Cluster expansion of a lattice gas on the 1/5-depleted square lattice: how to share the energy among clusters

The infinite 1/5-depleted square lattice consists of the integer points (x, y) with x + 2y not divisible by 5, with metric R² = x² + y². Each site has an occupation n = 0 or 1, and H = Σ V nᵢnⱼ + Σ W nᵢnⱼnₖ + Σ Y nᵢnⱼnₖnₗ − Σ μ nᵢ, counting each pair once, with couplings labelled by symmetry class. W acts on every image of the right triangle (1,0), (0,1), (1,1) (1 per site). Y acts on every image of the square (1,0), (2,0), (1,1), (2,1) (1/4 per site).

class | R² | example | pairs per site
1 | 1 | (1,0) to (2,0) | 1
1′ | 1 | (0,1) to (1,1) | 1/2
2 | 2 | (1,0) to (0,1), ends share no class-1 neighbours | 1

Bound the ground-state energy per site, E₀, for (V₁, V₁′, V₂, W, Y, μ) = (−6, 3, 3, 1, −1, 4), (4, 4, 1, 1, 1, 12) and (4, 4, 2, −1, −1, 8).

With spatial averages θ = ⟨n⟩, P = ⟨nᵢnⱼ⟩, T = ⟨nᵢnⱼnₖ⟩ and U = ⟨nᵢnⱼnₖnₗ⟩, the energy per site is E = V₁P₁ + (1/2)V₁′P₁′ + V₂P₂ + WT + (1/4)YU − μθ. If a cluster's energy ε averages to E over its symmetry images, then E₀ ≥ min ε. Equal shares divide each coefficient by the number of such terms in the cluster. Optimized shares, from a linear program, move weight between terms that are congruent under the lattice's symmetries. Consistent marginals also allow differences of congruent products that are not in H, which average to zero too. Every bound is checked exactly on all states. The clusters need not be nested, and a site's letter also stands for its value.

sites | cluster | terms in θ, P₁, P₁′, P₂, T, U | states up to symmetry
8 | a (1,−1), b (1,0), c (2,0), d (3,0), e (0,1), f (1,1), g (2,1), k (2,2) | 8, 4, 4, 4, 4, 1 | 70
12 | a (0,−1), b (1,−1), c (3,−1), d (1,0), e (2,0), f (3,0), g (0,1), k (1,1), l (2,1), m (0,2), o (2,2), p (3,2) | 12, 8, 4, 8, 8, 1 | 1044

For (−6, 3, 3, 1, −1, 4), take particles only where 3x + y ≡ 1, 2, 8, 9 mod 10 (8-site cell). Its moments (θ, P₁, P₁′, P₂, T, U) are (1/2, 1/2, 0, 0, 0, 1/2), so E₀ ≤ −41/8. The table gives a lowest state of each cluster under equal shares, and its lower bounds. Gaps, in brackets, are relative to the ordering energy (a uniformly random configuration’s energy minus this one’s), −145/64 + 41/8 = 183/64. Consistent marginals gain nothing over optimized shares on these clusters.

sites | lowest state | equal | optimized
8 | 01100110 | −33/4 (109%) | −41/8
12 | 111001100111 | −17/3 (19%) | −41/8

So E₀ = −41/8. On 8 sites equal shares pick 01100110, which, averaged over the cluster's symmetries, gives ⟨b⟩ = 1 but ⟨a⟩ = 0, although these are congruent.

For (4, 4, 1, 1, 1, 12), take vacancies only where 2x − y ≡ 1, 4, 8, 12 mod 15 (12-site cell). Its moments are (2/3, 1/3, 1/3, 1/3, 0, 0), so E₀ ≤ −17/3. Gaps, in brackets, are relative to the ordering energy, −263/64 + 17/3 = 299/192. Consistent marginals gain nothing over optimized shares on these clusters.

sites | lowest state | equal | optimized
8 | 10111101 | −15/2 (118%) | −17/3
12 | 101101101101 | −13/2 (54%) | −17/3

So E₀ = −17/3.

For (4, 4, 2, −1, −1, 8), take particles only where 2x − y ≡ 2, 3 mod 5 (4-site cell). Its moments are (1/2, 0, 1/2, 0, 0, 0), so E₀ ≤ −3. Gaps, in brackets, are relative to the ordering energy, −137/64 + 3 = 55/64. Consistent marginals gain nothing over optimized shares on these clusters.

sites | lowest state | equal | optimized
8 | 10011001 | −4 (116%) | −3
12 | 101010010101 | −7/2 (58%) | −3

So E₀ = −3.

The linear programs took 0.06 s on 8 sites and 0.3 s on 12 sites.